Making a bootstrap see the offset charge of a loop of three Josephson junctions

Superconducting islands 1 and 2 and the ground, 0, are joined by the junctions 1–0, 1–2 (area 0.5) and 2–0. A junction of the default area, 1, has capacitance C and Josephson energy 0.5, in units of e²/2C. A further capacitance 2C joins 1–2. H = 4(n − g)ᵀc⁻¹(n − g) + V, where c is the capacitance matrix in units of C, nⱼ = −i ∂/∂φⱼ counts Cooper pairs, with no cut-off, the offset charges are g = (0.3, 0), and
  V = −0.5 cos φ₁ − 0.5 cos φ₂ − 0.25 cos(φ₁ − φ₂).
Bound the ground energy E₀.

Bounds, including those on the charging energy, ε and the shift, are rounded outwards (lower ones down, upper ones up). Gaps and percentages come from the printed numbers.

Here c = [3.5, −2.5; −2.5, 3.5], so the charging energy at g = 0 is (7n₁² + 10n₁n₂ + 7n₂²)/3. With the offsets it is (700n₁² + 1000n₁n₂ + 700n₂² − 420n₁ − 300n₂ + 63)/300. With uⱼ = exp(iφⱼ), n − g has the same commutators as n, so squares alone can't prove more than the ground energy at g = 0. But charges are integers, which makes each of these products P nonnegative:
  n₁(n₁ − 1), n₂(n₂ − 1), (n₁ + n₂)(n₁ + n₂ − 1), (n₁ − n₂)(n₁ − n₂ − 1)

Subtracting
  0.2n₁(n₁ − 1) + 0.7(n₁ + n₂)(n₁ + n₂ − 1)
leaves the charging energy (430n₁² + 580n₁n₂ + 490n₂² − 150n₁ − 90n₂ + 63)/300, which is at least 0.166 for all real n. Its offset can only raise the energy, so E₀ ≥ 0.166 + min ε, where ε is the local energy of any exp F under (43n₁² + 58n₁n₂ + 49n₂²)/30 + V. Take
  F = 0.27 cos φ₁ + 0.24 cos φ₂ + 0.23 cos(φ₁ − φ₂)
  ∂₁F = −0.27 sin φ₁ − 0.23 sin(φ₁ − φ₂)
  ∂₂F = −0.24 sin φ₂ + 0.23 sin(φ₁ − φ₂)
  ε = (−77557 − 89880 cos φ₁ − 82188 cos φ₂ + 31347 cos 2φ₁ + 37584 cos(φ₁ + φ₂) − 31184 cos(φ₁ − φ₂) + 28224 cos 2φ₂ + 17388 cos(2φ₁ − φ₂) + 22080 cos(φ₁ − 2φ₂) + 17986 cos(2φ₁ − 2φ₂))/600000
A sum of squares proves ε ≥ −0.37, so E₀ ≥ −0.204. On the charge states (−1, 1), (0, 0), (0, 1), (1, −1), (1, 0),
  H = [583/300, −0.125, −0.25, 0, 0; −0.125, 0.21, −0.25, −0.125, −0.25; −0.25, −0.25, 463/300, 0, −0.125; 0, −0.125, 0, 343/300, −0.25; 0, −0.25, −0.125, −0.25, 343/300],
and the vector (0.09, 1, 0.21, 0.18, 0.29) gives E₀ ≤ 0.051.

Level L imposes ⟨O†O⟩ ≥ 0 on products of up to L of V's exponentials, or up to L − 1 and one charge, and ⟨O†PO⟩ ≥ 0 on products of up to L − 1. The duals are checked exactly. The gap is the distance to the best upper bound, relative to the shift E₀(g) − E₀(0) ≈ 0.158.

L | free moments | lower bound without P | with P | gap | seconds
1 | 20 | −0.28 | −0.20 | 1.3 | 0.03
2 | 98 | −0.1571 | −0.0040 | 0.053 | 0.4
3 | 248 | −0.153250 | 0.004285 | 5.9×10⁻⁴ | 8

A trial state with all |nⱼ| ≤ 15 gives E₀ ≤ 0.004379. At g = 0, the last bound without P and a similar trial state put E₀(0) in [−0.153250, −0.153220], so the shift lies in [0.157505, 0.157629]. At level 2 the heaviest term with P is about 0.92 O†PO, with P = (n₁ + n₂)(n₁ + n₂ − 1) and O ≈ 1 − 0.1u₂⁻¹ − 0.1u₁⁻¹ − 0.1u₁u₂⁻¹ + 0.1u₁⁻¹u₂, rounded to tenths and without any smaller terms.

kept at level 2 (selected cases) | lower bound | part of the full gain
no P | −0.1571 | 0%
only ⟨P⟩ ≥ 0 | −0.0675 | 58.5%
only single islands' P | −0.0620 | 62.1%
only P = n₁(n₁ − 1) | −0.0788 | 51.1%
only P = n₂(n₂ − 1) | −0.1571 | 0%
only P = (n₁ + n₂)(n₁ + n₂ − 1) | −0.0249 | 86.3%
everything | −0.0040 | 100%

The last optimum without P has ⟨n⟩ = g, and its least ⟨P⟩ is ⟨(n₁ + n₂)(n₁ + n₂ − 1)⟩ = −0.16, which no integer charge allows.

As the first offset varies:

g₁ | E₀, from level 2 and a trial state
0 | [−0.1571, −0.1532]
0.1 | [−0.1398, −0.1343]
0.2 | [−0.0865, −0.0794]
0.4 | [0.0886, 0.0962]